Choosing N-representability conditions beyond P, Q and G: 6 electrons in 5 orbitals of chlorobenzene with its C7–H12 bond stretched to 1.25 Å

Chlorobenzene (C₆H₅Cl, SMILES Clc1ccccc1, with its heavy atoms numbered from the left), with its C7–H12 bond stretched from 1.08 to 1.25 Å. Bond lengths in Å: C2–C3, C5–C6, C6–C7, C2–C7 1.39. We keep 6 electrons in 5 localized RHF/6-31G orbitals, and freeze the other 52. Filled in the mean field: 1 = p(Cl), 2 = π(C3–C2–C7), 3 = π(C5–C6–C7). Empty: 4 = π*(C3–C2–C7), 5 = π*(C5–C6–C7).

H = Σ h_pq E_pq + ½ Σ (pq|rs)(E_pq E_rs − δ_qr E_ps), where E_pq = a_p†a_q + b_p†b_q, and a and b annihilate up and down electrons. Our bounds are for this finite model, defined by these rounded integrals, with h_pq = h_qp, (pq|rs) = (qp|rs) = (rs|pq) and all others zero. Repulsion integrals under 6 were replaced by their mean field. All energies are in millihartree.
h11 = −1726, h22 = −1772, h33 = −1569, h44 = −1403, h55 = −1220, h12 = −72, h13 = 4, h14 = 21, h15 = 7, h23 = −103, h24 = 134, h25 = −61, h34 = −61, h35 = 2, h45 = −6
(11|11) = 521, (11|22) = 227, (11|33) = 143, (11|44) = 235, (11|55) = 145, (22|22) = 400, (22|33) = 258, (22|44) = 405, (22|55) = 263, (33|33) = 387, (33|44) = 263, (33|55) = 402, (44|44) = 428, (44|55) = 271, (55|55) = 436
(14|14) = 11, (23|23) = 29, (24|24) = 99, (25|25) = 31, (34|34) = 33, (35|35) = 97, (45|45) = 36
(11|12) = 11, (11|14) = 44, (11|15) = −7, (11|23) = 7, (11|24) = −47, (11|25) = 8, (11|34) = 8, (11|35) = 13, (11|45) = 8, (22|12) = 7, (22|14) = −22, (22|23) = 16, (22|24) = −68, (22|25) = 15, (22|34) = 15, (22|35) = 30, (22|45) = 17, (33|12) = −6, (33|14) = −17, (33|23) = 16, (33|24) = 28, (33|25) = 15, (33|34) = 16, (33|35) = −59, (33|45) = 18, (44|12) = 6, (44|14) = −23, (44|23) = 17, (44|24) = −66, (44|25) = 16, (44|34) = 17, (44|35) = 33, (44|45) = 20, (55|12) = −7, (55|14) = −18, (55|23) = 16, (55|24) = 31, (55|25) = 17, (55|34) = 17, (55|35) = −66, (55|45) = 21
(12|24) = −13, (23|25) = 29, (23|34) = 30, (23|45) = 30, (25|34) = 30, (25|45) = 32, (34|45) = 33

How cheaply can we bound the energy E of the lowest singlet to within 0.15? The variational 2-RDM (two-electron reduced density matrix) lower bound, or bootstrap, is a semidefinite program. Its unknowns are the one- and two-body moments (expectation values), and it minimizes ⟨H⟩ under conditions that the true state meets. The moments that it finds, the minimizer, need not be those of any state. They can be taken real, and averaged over spin rotations. We start with the sum rules ⟨N⟩ = 6, ⟨E_pq N⟩ = 6⟨E_pq⟩ and ⟨S²⟩ = 0, and with ⟨O†O⟩ ≥ 0 for every O that removes two electrons (the P condition), adds two (Q) or moves one (G). At each step we try further conditions, going on to larger ones, up to a limit, if none gains much. We shortlist them by their results, and from that list keep the cheapest that meets the target, or else the cheapest that gains at least half as much as the best.

For orbital 1, say, α1 = a1†a1, β1 = b1†b1, α1′ = 1 − α1, n1 = E11, m1 = 2 − n1, S1 is its spin, and z1, s1 and d1 project on zero, single and double occupation. A configuration lists the number of electrons in each orbital. The upper bound comes from a trial state, here the lowest singlet eigenvector, at −6404.979. Its main configurations, with their weights rounded down, are 22200 95.3%, 20220 1.6%, 22002 1.6%, 21111 0.97%, 22011 0.04%, 22020 0.04%. Numbers are computed in floating point unless they are called proved. Proved bounds are rounded outwards. Unproved energies and gains can be off by 1 in their last digit, as we round them so that they add up. Working uses the printed numbers, an expectation value given without working uses the unrounded moments, and a 0 may be a small number rounded.

Step 1. P, Q and G give −6406.755, which leaves a gap of 1.776. We show a few of the moments, rounded, in units of 10⁻⁴. We mostly pick ones that differ a lot from the trial state's, or that a test below depends on.
moment | meaning | trial state | minimizer
d4 | π*(C3–C2–C7) doubly occupied | 182 | 204
z3 | π(C5–C6–C7) empty | 178 | 200
m2n4 | holes in π(C3–C2–C7) times electrons in π*(C3–C2–C7) | 800 | 885
m3n5 | holes in π(C5–C6–C7) times electrons in π*(C5–C6–C7) | 789 | 874
S3·S5 | spin correlation of π(C5–C6–C7) and π*(C5–C6–C7) | 22 | 21
E42² | a pair from π(C3–C2–C7) to π*(C3–C2–C7) | −2575 | −2732
E53² | a pair from π(C5–C6–C7) to π*(C5–C6–C7) | −2557 | −2721
Against the trial state, the minimizer changes the terms of H that move no electrons by +1.96. Among the others, it saves most on moving a pair from π(C5–C6–C7) to π*(C5–C6–C7) (−1.59), then a pair from π(C3–C2–C7) to π*(C3–C2–C7) (−1.56).

To find the numbered tests, we scan thousands of simple inequalities at the minimizer, and pick a few that it breaks, favouring short ones with a large estimated gain. For contrast, we sometimes add one that it meets.

(1) W = 3 S3·S4 − 5 S3·S5 vanishes unless π(C5–C6–C7) has an unpaired electron. If only orbital 4 has one too, W ≥ −9/4, and if only 5 has, W ≥ −5/4. If both have, W is −½ in the quartet and −3 or 4 in the doublets. So W ≥ −3 s3.
⟨3 s3 + 3 S3·S4 − 5 S3·S5⟩ = 3(90) + 3(−59) − 5(21) = −12, which is impossible. The trial state gives 20.8.

Erdahl's T2 condition is ⟨O†O + OO†⟩ ≥ 0 for any sum O of products of a creator followed by two annihilators. The three-body terms cancel.
(2) This tests the amplitude for moving two electrons from π(C5–C6–C7) and π*(C3–C2–C7) to π(C3–C2–C7) and π*(C5–C6–C7) with the T2 operators u = b4†a2a4, v = b4†a3a5 and w = b5†a3a4, writing (u,v) for ⟨u†v + vu†⟩.
(u,u) = ⟨α2α4β4′ + α2′α4′β4⟩ = ⟨α4 − α2′α4 + α2′β4 − α4β4⟩ = 249 − 214 + 228 − 204 = 59
(v,v) = ⟨α3β4′α5 + α3′β4α5′⟩ = ⟨α5 + α3′β4 − α3′α5 − β4α5⟩ = 244 + 23 − 212 − 49 = 6
(w,w) = ⟨α3α4β5′ + α3′α4′β5⟩ = ⟨α4 − α3′α4 + α3′β5 − α4β5⟩ = 249 − 63 + 226 − 49 = 363
(u,v) = ⟨a3†a5†a4a2⟩ = −32
(u,w) = ⟨−a2†b5†b4a3⟩ = 159
(v,w) = ⟨−a5†b5†b4a4⟩ = −64
For O = 3u + 2v − w, (O,O) = 9(59) + 4(6) + 363 + 12(−32) − 6(159) − 4(−64) = −164, which is impossible. The trial state gives 6.5.

(3) Let T = S1 + S2 + S5, the spin of p(Cl), π(C3–C2–C7) and π*(C5–C6–C7), and X = s2 − s1 − s5. If just 2 is singly occupied, X = 1 and a spin is left over, so T² ≥ ¾. Otherwise X ≤ 0. So T² ≥ ¾X.
⟨T² − ¾X⟩ = ⟨(3/2) s1 + (3/2) s5 + 2 S1·S2 + 2 S1·S5 + 2 S2·S5⟩ = (3/2)(3) + (3/2)(90) + 2(−2) + 2(0) + 2(−59) = 17.5, so it holds. The trial state gives 39.

T1 is like T2, but for products of three annihilators. T2′ extends T2 by letting each of its two squares add its own single annihilators, on any of the same orbitals, to O. Braces limit O to some orbitals. Three sets in braces give the orbitals for each of O's three factors. Doublet or quartet limits O to that spin. We can ask that a few orbitals have a positive reduced density matrix, with only the electron numbers and spins that the other orbitals can complete. Its higher moments are new unknowns, shared with any other condition on those orbitals.
A condition's cost is its number of Lagrange multipliers: one for an equation or inequality, and r(r + 1)/2 for each spin block with r rows, which makes 1000 for P, Q and G. Its least eigenvalue is that of its matrix at the current minimizer, in the moments' units, with a row for each distinct product of operators. Its gain is the rise in the bound when we add it and solve again. A density matrix has a row for each allowed state. Higher moments are chosen to make the least eigenvalue as large as possible, even where kept conditions share them.
To search for good orbitals for a type of condition, we estimate the gains of many choices, solve with up to three of the most promising, and list the best. Other candidates may just take the orbitals of a numbered test. In all we solve with 12 conditions, and list 6.
condition | cost | least eigenvalue | gain
(2) with any coefficients | 6 | −12 | 0.767
T1 on {2,3}{2,3}{4,5} | 39 | −17 | 1.351
doublet T1 on {5}{2,3,4}{2,3,4,5} | 78 | −15 | 1.320
T2′ on {1,2} | 81 | 0.06 | 0.000
density matrix of {3,4,5} | 91 | −1.2 | 0.786
T2 on {1,2,3}†{3}{4,5} | 99 | −13 | 0.938
We keep (2) with any coefficients, and the gap falls to 1.009.

Step 2.
moment | meaning | trial state | minimizer
z2 | π(C3–C2–C7) empty | 179 | 188
m2n5 | holes in π(C3–C2–C7) times electrons in π*(C5–C6–C7) | 145 | 206
m3n4 | holes in π(C5–C6–C7) times electrons in π*(C3–C2–C7) | 150 | 216
E53² | a pair from π(C5–C6–C7) to π*(C5–C6–C7) | −2557 | −2615
E32E54 | electrons from π(C3–C2–C7) to π(C5–C6–C7) and from π*(C3–C2–C7) to π*(C5–C6–C7) | −79 | −108

(4) This tests the amplitude for moving two electrons from π(C3–C2–C7) and π*(C3–C2–C7) to π(C5–C6–C7) and π*(C5–C6–C7) with the T2 operators u = b2†a2a5, v = b3†a2a4 and w = b1†a1a5.
(u,u) = ⟨α2β2′α5 + α2′β2α5′⟩ = ⟨α2′ − α2′β2′ − α2′α5 + β2′α5⟩ = 240 − 188 − 73 + 30 = 9
(v,v) = ⟨α2β3′α4 + α2′β3α4′⟩ = ⟨α2′ − α2′β3′ − α2′α4 + β3′α4⟩ = 240 − 55 − 200 + 31 = 16
(w,w) = ⟨α1β1′α5 + α1′β1α5′⟩ = ⟨α1′ − α1′β1′ − α1′α5 + β1′α5⟩ = 3 − 1 − 1 + 0 = 1
(u,v) = ⟨−a5†b3†b2a4⟩ = 21
(u,w) = ⟨−a1†b2†b1a2⟩ = −1
(v,w) = 0
For O = 4u − 3v + 2w, (O,O) = 16(9) + 9(16) + 4(1) − 24(21) + 16(−1) − 12(0) = −228, which is impossible. The trial state gives 13.9.

We solve with 13 conditions, and list 7.
condition | cost | least eigenvalue | gain
(4) alone | 1 | – | 0.401
(4) with any coefficients | 6 | −9.7 | 0.405
T1 on {3}{2,5}{3,4} | 24 | −12 | 0.366
T1 on {2,3}{2,3}{4,5} | 39 | −14 | 0.590
T2 on {2,3}†{2}{4,5} | 46 | −9.7 | 0.361
T2′ on {3,5} | 81 | −0.62 | 0.001
doublet T1 on {3,5}{4,5}{2,3,5} | 91 | −14 | 0.717
We keep (4) alone, and the gap falls to 0.608.

Step 3.
moment | meaning | trial state | minimizer
d5 | π*(C5–C6–C7) doubly occupied | 176 | 187
z3 | π(C5–C6–C7) empty | 178 | 193
m3n4 | holes in π(C5–C6–C7) times electrons in π*(C3–C2–C7) | 150 | 198
n4n5 | electrons in π*(C3–C2–C7) times electrons in π*(C5–C6–C7) | 124 | 171
E53² | a pair from π(C5–C6–C7) to π*(C5–C6–C7) | −2557 | −2623

(5) This tests the amplitude for moving two electrons from π(C5–C6–C7) and π*(C3–C2–C7) to π(C3–C2–C7) and π*(C5–C6–C7) with the T2 operators u = b3†a3a5, v = b5†a3a5, w = b2†a3a4 and x = b4†a2a5.
(u,u) = ⟨α3β3′α5 + α3′β3α5′⟩ = ⟨α3′ − α3′β3′ − α3′α5 + β3′α5⟩ = 239 − 193 − 200 + 214 = 60
(v,v) = ⟨α3α5β5′ + α3′α5′β5⟩ = ⟨α5 − α3′α5 + α3′β5 − α5β5⟩ = 237 − 200 + 214 − 187 = 64
(w,w) = ⟨β2′α3α4 + β2α3′α4′⟩ = ⟨α3′ − β2′α3′ + β2′α4 − α3′α4⟩ = 239 − 51 + 215 − 68 = 335
(x,x) = ⟨α2β4′α5 + α2′β4α5′⟩ = ⟨α5 + α2′β4 − α2′α5 − β4α5⟩ = 237 + 215 − 63 − 56 = 333
(u,v) = ⟨b5†b3α3′ − b5†b3α5⟩ = −3 − 1 = −4
(u,w) = ⟨−a5†b2†b3a4⟩ = 147
(u,x) = ⟨−a3†b4†b3a2⟩ = 2
(v,w) = ⟨−a4†b5†b2a5⟩ = 2
(v,x) = ⟨−a2†b5†b4a3⟩ = 147
(w,x) = 0
For O = 9u + 7v − 4w − 3x, (O,O) = 81(60) + 49(64) + 16(335) + 9(333) + 126(−4) − 72(147) − 54(2) − 56(2) − 42(147) + 24(0) = −1129, which is impossible. The trial state gives 165.

We solve with 11 conditions, and list 5.
condition | cost | least eigenvalue | gain
(5) alone | 1 | – | 0.089
(5) with any coefficients | 10 | −7.4 | 0.092
T1 on {5}{2,4}{3,5} | 24 | −5.9 | 0.068
T2′ on {1,2} | 81 | 0.32 | 0.000
doublet T1 on {2,3}{2,4}{2,4,5} | 91 | −11 | 0.271
We keep doublet T1 on {2,3}{2,4}{2,4,5}, and the gap falls to 0.337.

Step 4. The unit is now 10⁻⁵.
moment | meaning | trial state | minimizer
m1 | holes in p(Cl) | 44 | 95
m2m3 | holes in π(C3–C2–C7) times holes in π(C5–C6–C7) | 1200 | 1422
m3n5 | holes in π(C5–C6–C7) times electrons in π*(C5–C6–C7) | 7885 | 8169
n4n5 | electrons in π*(C3–C2–C7) times electrons in π*(C5–C6–C7) | 1239 | 1508
E53² | a pair from π(C5–C6–C7) to π*(C5–C6–C7) | −25570 | −25965
Against the trial state, the minimizer changes the terms of H that move no electrons by +1.03. Among the others, it saves most on moving a pair from π(C5–C6–C7) to π*(C5–C6–C7) (−0.38), then a pair from π(C3–C2–C7) to π*(C3–C2–C7) (−0.34), then an electron from π*(C3–C2–C7) to π*(C5–C6–C7) (−0.17).

(6) This tests the amplitude for moving two electrons from π(C3–C2–C7) and π*(C3–C2–C7) to π(C5–C6–C7) and π*(C5–C6–C7) with the T2 operators u = b2†a3a5, v = b3†a3a4 and w = b1†a1a4.
(u,u) = ⟨β2′α3α5 + β2α3′α5′⟩ = ⟨α3′ − β2′α3′ + β2′α5 − α3′α5⟩ = 2360 − 485 + 205 − 1972 = 108
(v,v) = ⟨α3β3′α4 + α3′β3α4′⟩ = ⟨α3′ − α3′β3′ − α3′α4 + β3′α4⟩ = 2360 − 1836 − 628 + 226 = 122
(w,w) = ⟨α1β1′α4 + α1′β1α4′⟩ = ⟨α1′ − α1′β1′ − α1′α4 + β1′α4⟩ = 47 − 20 − 40 + 41 = 28
(u,v) = ⟨−a5†b3†b2a4⟩ = 126
(u,w) = 0
(v,w) = ⟨−a1†b3†b1a3⟩ = −4
For O = 3u − 3v − w, (O,O) = 9(108) + 9(122) + 28 − 18(126) − 6(0) + 6(−4) = −194, which is impossible. The trial state gives 55. Mixing in 194/249 ≈ 78% of the trial state would repair it, so alone it can close at most that much of the gap.

We solve with 8 conditions, and list 5.
condition | cost | least eigenvalue | gain
(6) alone | 1 | – | 0.036
(6) with any coefficients | 6 | −11 | 0.037
(5) with any coefficients | 10 | −15 | 0.026
T2′ on {1,2} | 81 | 1.6 | 0.000
T1 on {2,3}{3,5}{3,4,5} | 101 | −31 | 0.091
We keep T1 on {2,3}{3,5}{3,4,5}, and the gap falls to 0.246.

Step 5.
moment | meaning | trial state | minimizer
m2m3 | holes in π(C3–C2–C7) times holes in π(C5–C6–C7) | 1200 | 1381
n4n5 | electrons in π*(C3–C2–C7) times electrons in π*(C5–C6–C7) | 1239 | 1444
E42² | a pair from π(C3–C2–C7) to π*(C3–C2–C7) | −25746 | −26000
E53² | a pair from π(C5–C6–C7) to π*(C5–C6–C7) | −25570 | −25835
E52E34 | electrons from π(C3–C2–C7) to π*(C5–C6–C7) and from π*(C3–C2–C7) to π(C5–C6–C7) | 848 | 793

(7) This tests the amplitude for moving two electrons from π(C5–C6–C7) and π*(C3–C2–C7) to π(C3–C2–C7) and π*(C5–C6–C7) with the T2 operators u = b3†a2a3, v = b4†a3a5, w = b1†a1a2 and x = b5†a3a4.
(u,u) = ⟨α2α3β3′ + α2′α3′β3⟩ = ⟨β3′ + α2′α3′ − α2′β3′ − α3′β3′⟩ = 277
(v,v) = ⟨α3β4′α5 + α3′β4α5′⟩ = ⟨α5 + α3′β4 − α3′α5 − β4α5⟩ = 119
(w,w) = ⟨α1β1′α2 + α1′β1α2′⟩ = ⟨β1′ − α1′β1′ + α1′α2′ − β1′α2′⟩ = 9
(x,x) = ⟨α3α4β5′ + α3′α4′β5⟩ = ⟨α4 − α3′α4 + α3′β5 − α4β5⟩ = 3361
(u,v) = ⟨a5†b3†b4a2⟩ = 138
(u,w) = ⟨a1†b3†b1a3⟩ = 9
(u,x) = ⟨a2†b5†b3a4⟩ = −931
(v,w) = 0
(v,x) = ⟨−a5†b5†b4a4⟩ = −607
(w,x) = 0
For O = 11u + 11v − 6w + 5x, (O,O) = 121(277) + 121(119) + 36(9) + 25(3361) + 242(138) − 132(9) + 110(−931) − 132(0) + 110(−607) − 60(0) = −4707, which is impossible. The trial state gives 1901. So alone it can close at most 4707/6608 ≈ 71% of the gap.

We solve with 16 conditions, and list 8.
condition | cost | least eigenvalue | gain
(7) alone | 1 | – | 0.017
T2 on {4,5}†{3}{3,4,5} | 65 | −10 | 0.013
doublet T1 on {5}{2,3,4}{2,3,4,5} | 78 | −20 | 0.030
T1 on {5}{2,3,4}{2,3,4,5} | 84 | −20 | 0.030
density matrix of {3,4,5} | 91 | −3.0 | 0.070
T1 on {2,3}{2,4,5}{3,4,5} | 181 | −43 | 0.071
T1 on {2,3,4,5} | 220 | −45 | 0.104
T2′ on {2,3}†{5}{2,3,4} | 231 | −10 | 0.016
We keep T1 on {2,3,4,5}, and the gap falls to 0.142.

These five additions cost 419, and meet the target. Leaving out each addition in turn would lose 0.000, 0.000, 0.000, 0.000 and 0.104. So T1 on {2,3}{3,5}{3,4,5}, the costliest that the target can spare, could now be dropped, which would save 101 and leave a gap of 0.142. For comparison, P, Q and G would leave 0.086 with all of T1 at a cost of 875, or 0.001 with all of T2′ at a cost of 10455.

For the conditions that we kept, the Lagrange multipliers write H as a constant plus terms with nonnegative expectation values (a sum-of-squares certificate, too long to print). Rounding them and the trial state, checking in exact arithmetic and rounding the result outwards proves −6405.122 ≤ E ≤ −6404.979.
Evaluating the certificate in the trial state shows where the remaining gap is, rounded so as to add up: 0.005 in P, 0.030 in Q, 0.081 in G and 0.026 in T1 on {2,3,4,5}. The other conditions have under 0.001 each.